Two-electron density-matrix bounds for BiH₂⁻ with H1–Bi–H2 at 165°, (8e, 6o)

The model geometry is C2v, with these bond lengths in Å: each Bi–H 1.82. Angle: H1–Bi–H2 90°. From there the angle H1–Bi–H2 is set to 165°. H is the Coulomb Hamiltonian of 8 electrons in the 6 natural orbitals of a ¹A₁ CASSCF/def2-SVP (core potential on Bi) solution, with 9 inner orbitals (4 a₁, 1 a₂, 2 b₁, 2 b₂) kept full. This finite model is defined by its integrals in double precision, and its lower bounds say nothing about the continuum.

Orbitals (C2v labels; main atomic weights):
1 (a₁): Bi 6s
2 (b₁): Bi 6pπ
3 (b₂): σ(Bi–H); H 1s 55%, Bi 6p 44%
4 (a₁): nonbonding; Bi 6p 51%, H 1s 46%
5 (a₁): σ*(Bi–H); H 1s 45%, Bi 6p 44%
6 (b₂): σ*(Bi–H); Bi 6p 55%, H 1s 44%

The determinant Φ with occupations |222200⟩ lies at −214.5771 hartree. E is H's lowest singlet eigenvalue, in millihartree (mEh) from there, and −E will be called the correlation energy. How closely does each positivity condition bound E, and what does it forbid?

Energy bounds are rounded outwards (lower ones down, upper ones up). The gaps and percentages that follow come from the printed numbers, and are rounded down where marked ≥.

⟨H⟩ is linear in the one- and two-electron density matrices (the moments), so its minimum under conditions that every state obeys is a lower bound, here certified in interval arithmetic. The minimizing moments are called the optimum. With annihilators a, occupations n = a†a and their total N, ⟨B†B⟩ ≥ 0 for any linear combination B of monomials aa (D), a†a† (Q) or a†a (G). For aaa (T1) or a†aa (T2), the three-electron terms cancel in ⟨B†B + BB†⟩ ≥ 0. The moments are spin-invariant, and obey the sum rules ⟨X(N − 8)⟩ = ⟨XS_z⟩ = 0 for X = 1 or a†a. So the 8 electrons form 10 singlet and 18 triplet pairs, and the 4 holes 3 and 3. The 135 distinct moments fill blocks of these sizes.
operators | A₁ | A₂ | B₁ | B₂
D, Q, spin 0 | 10 | 2 | 3 | 6
D, Q, spin 1 | 4 | 2 | 3 | 6
G, spin 0 | 14 | 4 | 6 | 12
G, spin 1 | 14 | 4 | 6 | 12
T1, spin 1/2 | 23 | 12 | 13 | 22
T1, spin 3/2 | 4 | 6 | 4 | 6
T2, spin 1/2 | 72 | 36 | 40 | 68
T2, spin 3/2 | 27 | 18 | 17 | 28

H couples Φ by V = 60 mEh to a function with occupations |222020⟩ that lies Δ = 235 above it, so those two alone reach about Δ/2 − √(V² + Δ²/4) = −14. Full CI (37 ¹A₁ functions) gives a state Ψ with the leading weights |222200⟩ 0.895, |222020⟩ 0.054, |221111⟩ 0.031, |220220⟩ 0.011, |220202⟩ 0.0032, |222002⟩ 0.0019 and occupations 1.998, 1.996, 1.938, 1.854, 0.168, 0.045. Ψ proves E ≤ −55.2314 and is numerically exact, so a lower bound's gap to that is its own slack. Among cheaper upper bounds, CISD (18 functions) gives −53.2 and CISDT (29 functions) gives −53.61.

In the ladder, Pauli caps each spin orbital at one electron. An eigenvalue is the least value of a condition's mean square over B with coefficients of norm 1, and the last column has those below −10⁻⁵ of the next two conditions, at each optimum.
conditions | E ≥ | gap | gap over −E | seconds | eigenvalues
D | −3659 | 3603.7686 | 6525% | 0.02 | Q −3.0, G −12
D+Pauli | −1841 | 1785.7686 | 3233% | 0.02 | Q −1.0, G −5.8
DQ | −79.1 | 23.8686 | 43% | 0.04 | G −0.20, T1 −0.090
DG | −68.62 | 13.3886 | 24% | 0.05 | Q −0.11, T1 −0.091
DQG | −56.946 | 1.7146 | 3.1% | 0.07 | T1 −0.0026, T2 −0.0051
DQG+T1 | −56.099 | 0.8676 | 1.6% | 0.1 | T2 −0.0014
DQG+T2 | −55.2461 | 0.0147 | 0.027% | 0.4 | –
DQG+T1+T2 | −55.2461 | 0.0147 | 0.027% | 0.4 | –

D alone lets orbital 3 [σ(Bi–H)] hold 3.97 electrons, and Pauli closes 50% of the D gap.

The D+Pauli optimum violates Q, for example on orbital 1 [Bi 6s]. For B = a†₁↑a†₁↓, B†B = (1−n₁↑)(1−n₁↓) = 1 − n₁↑ − n₁↓ + n₁↑n₁↓ has the rounded mean 0.000 in Ψ, but −0.872 in that optimum. In all, Q closes 99% of the D+Pauli gap. Imposing this inequality alone gives E ≥ −1828, or 0.7% of the gain from Q.

The DQ optimum violates G, for example on orbitals 3 [σ(Bi–H)] and 4 [nonbonding]. Take B₁ = a†₄↑a₃↓ and B₂ = a†₃↑a₄↓.
rounded mean of | Ψ | DQ
B₁†B₁ = n₃↓(1−n₄↑) = n₃↓ − n₃↓n₄↑ | 0.057 | 0.016
B₂†B₂ = (1−n₃↑)n₄↓ = n₄↓ − n₃↑n₄↓ | 0.015 | −0.004
B₁†B₂ = a†₃↓a₄↑a†₃↑a₄↓ = −a†₃↑a†₃↓a₄↓a₄↑ | −0.026 | −0.032
The last column's −0.004 for B₂ is already impossible, and the cross term makes it worse. For B = B₁ + B₂, ⟨B†B⟩ = 0.016 − 0.004 − 2×0.032 = −0.052, against 0.020 in Ψ. In all, G closes 93% of the DQ gap. Imposing this 2×2 block alone gives E ≥ −76.5, or 12% of the gain from G. All of G on these 2 orbitals gives E ≥ −76.5, or 12% of that gain.

The DG optimum violates Q, for example on orbitals 2 [Bi 6pπ], 4 [nonbonding] and 5 [σ*(Bi–H)]. Take B₁ = a†₅↑a†₅↓, B₂ = a†₄↑a†₄↓ and B₃ = a†₂↑a†₂↓.
rounded mean of | Ψ | DG
B₁†B₁ = (1−n₅↑)(1−n₅↓) = 1 − n₅↑ − n₅↓ + n₅↑n₅↓ | 0.900 | 0.854
B₂†B₂ = (1−n₄↑)(1−n₄↓) = 1 − n₄↑ − n₄↓ + n₄↑n₄↓ | 0.057 | 0.060
B₃†B₃ = (1−n₂↑)(1−n₂↓) = 1 − n₂↑ − n₂↓ + n₂↑n₂↓ | 0.002 | 0.008
B₁†B₂ = a₅↓a₅↑a†₄↑a†₄↓ = a†₄↑a†₄↓a₅↓a₅↑ | −0.222 | −0.223
B₁†B₃ = a₅↓a₅↑a†₂↑a†₂↓ = a†₂↑a†₂↓a₅↓a₅↑ | −0.040 | −0.134
B₂†B₃ = a₄↓a₄↑a†₂↑a†₂↓ = a†₂↑a†₂↓a₄↓a₄↑ | 0.010 | −0.051
For B = B₁ + 2B₂ + 2B₃, the last column gives ⟨B†B⟩ = 0.854 + 4×0.060 + 4×0.008 − 4×0.223 − 4×0.134 − 8×0.051 = −0.710, against 0.168 in Ψ. In all, Q closes 87% of the DG gap. Imposing this 3×3 block alone gives E ≥ −67.04, or 14% of the gain from Q. All of Q on these 3 orbitals gives E ≥ −64.33, or 37% of that gain.

The DQG optimum violates T1, for example on orbitals 3 [σ(Bi–H)], 4 [nonbonding] and 6 [σ*(Bi–H)]. Take B₁ = a₆↑a₄↓a₄↑ and B₂ = a₆↑a₃↓a₃↑ (braces are anticommutators).
rounded mean of | Ψ | DQG
{B₁†, B₁} = n₄↑n₄↓n₆↑ + (1−n₄↑)(1−n₄↓)(1−n₆↑) = 1 − n₄↑ − n₄↓ − n₆↑ + n₄↑n₄↓ + n₄↑n₆↑ + n₄↓n₆↑ | 0.0582 | 0.0613
{B₂†, B₂} = n₃↑n₃↓n₆↑ + (1−n₃↑)(1−n₃↓)(1−n₆↑) | 0.0129 | 0.0097
{B₁†, B₂} = [n₆↑ + (1−n₆↑)]a†₄↑a†₄↓a₃↓a₃↑ = a†₄↑a†₄↓a₃↓a₃↑ | 0.0264 | 0.0263
In the last column the cross term's size exceeds the Cauchy–Schwarz limit √(0.0613×0.0097) = 0.0244. For B = B₁ − 2B₂, ⟨B†B + BB†⟩ = 0.0613 + 4×0.0097 − 4×0.0263 = −0.0051, against 0.0042 in Ψ. In all, T1 closes 49% of the DQG gap. Imposing this 2×2 block alone gives E ≥ −56.890, or 6.6% of the gain from T1. All of T1 on these 3 orbitals gives E ≥ −56.885, or 7.2% of that gain.

The DQG optimum violates T2, for example on orbitals 3 [σ(Bi–H)], 4 [nonbonding] and 6 [σ*(Bi–H)]. Take B₁ = a†₃↓a₆↑a₄↑ and B₂ = a†₄↓a₆↑a₃↑.
rounded mean of | Ψ | DQG
{B₁†, B₁} = (1−n₃↓)n₄↑n₆↑ + n₃↓(1−n₄↑)(1−n₆↑) = n₃↓ − n₃↓n₄↑ − n₃↓n₆↑ + n₄↑n₆↑ | 0.0575 | 0.0606
{B₂†, B₂} = n₃↑(1−n₄↓)n₆↑ + (1−n₃↑)n₄↓(1−n₆↑) | 0.0126 | 0.0096
{B₁†, B₂} = −[n₆↑ + (1−n₆↑)]a†₄↑a†₄↓a₃↓a₃↑ = −a†₄↑a†₄↓a₃↓a₃↑ | −0.0264 | −0.0263
In the last column the cross term's size exceeds the Cauchy–Schwarz limit √(0.0606×0.0096) = 0.0241. For B = B₁ + 2B₂, ⟨B†B + BB†⟩ = 0.0606 + 4×0.0096 − 4×0.0263 = −0.0062, against 0.0023 in Ψ. In all, T2 closes 99.1% of the DQG gap. Imposing this 2×2 block alone gives E ≥ −56.844, or 6.0% of the gain from T2. All of T2 on these 3 orbitals gives E ≥ −56.653, or 17% of that gain.

The DQG+T1 optimum violates T2, for example on orbitals 2 [Bi 6pπ] and 4 [nonbonding]. For B = a†₂↓a₄↑a₂↑, {B†, B} = n₂↑(1−n₂↓)n₄↑ + (1−n₂↑)n₂↓(1−n₄↑) = n₂↓ − n₂↑n₂↓ + n₂↑n₄↑ − n₂↓n₄↑ has the rounded mean 0.0000 in Ψ, but −0.0003 in that optimum. In all, T2 closes 98% of the DQG+T1 gap. Imposing this inequality alone gives E ≥ −56.091, or 0.9% of the gain from T2. All of T2 on these 2 orbitals gives E ≥ −56.091, or 0.9% of that gain.

The optima's moments, here and above, are uncertified. In this selection, n with no arrow counts both spins, and S is an orbital's spin.
rounded mean of | Ψ | DQG+T1+T2 | DQG+T1 | DQG | DQ
n₁ | 1.998 | 1.998 | 1.997 | 1.997 | 1.986
n₂ | 1.996 | 1.996 | 1.994 | 1.994 | 1.986
n₃ | 1.938 | 1.938 | 1.938 | 1.940 | 1.925
n₄ | 1.854 | 1.854 | 1.854 | 1.849 | 1.885
n₅ | 0.168 | 0.168 | 0.170 | 0.172 | 0.144
n₆ | 0.045 | 0.045 | 0.046 | 0.048 | 0.074
a†₅↑a†₅↓a₄↓a₄↑ | −0.222 | −0.222 | −0.222 | −0.229 | −0.162
a†₅↑a†₅↓a₃↓a₃↑ | −0.099 | −0.099 | −0.098 | −0.093 | −0.131
a†₆↑a†₆↓a₃↓a₃↑ | −0.061 | −0.061 | −0.064 | −0.069 | −0.083
S₃·S₄ | −0.022 | −0.022 | −0.021 | −0.021 | −0.022
S₅·S₆ | −0.021 | −0.021 | −0.021 | −0.021 | −0.018

So −55.2461 ≤ E ≤ −55.2314. CISD provably holds at least 53.2/56.946 ≥ 93.4% of the correlation energy by DQG, and 53.2/55.2461 ≥ 96.2% by DQG+T1+T2.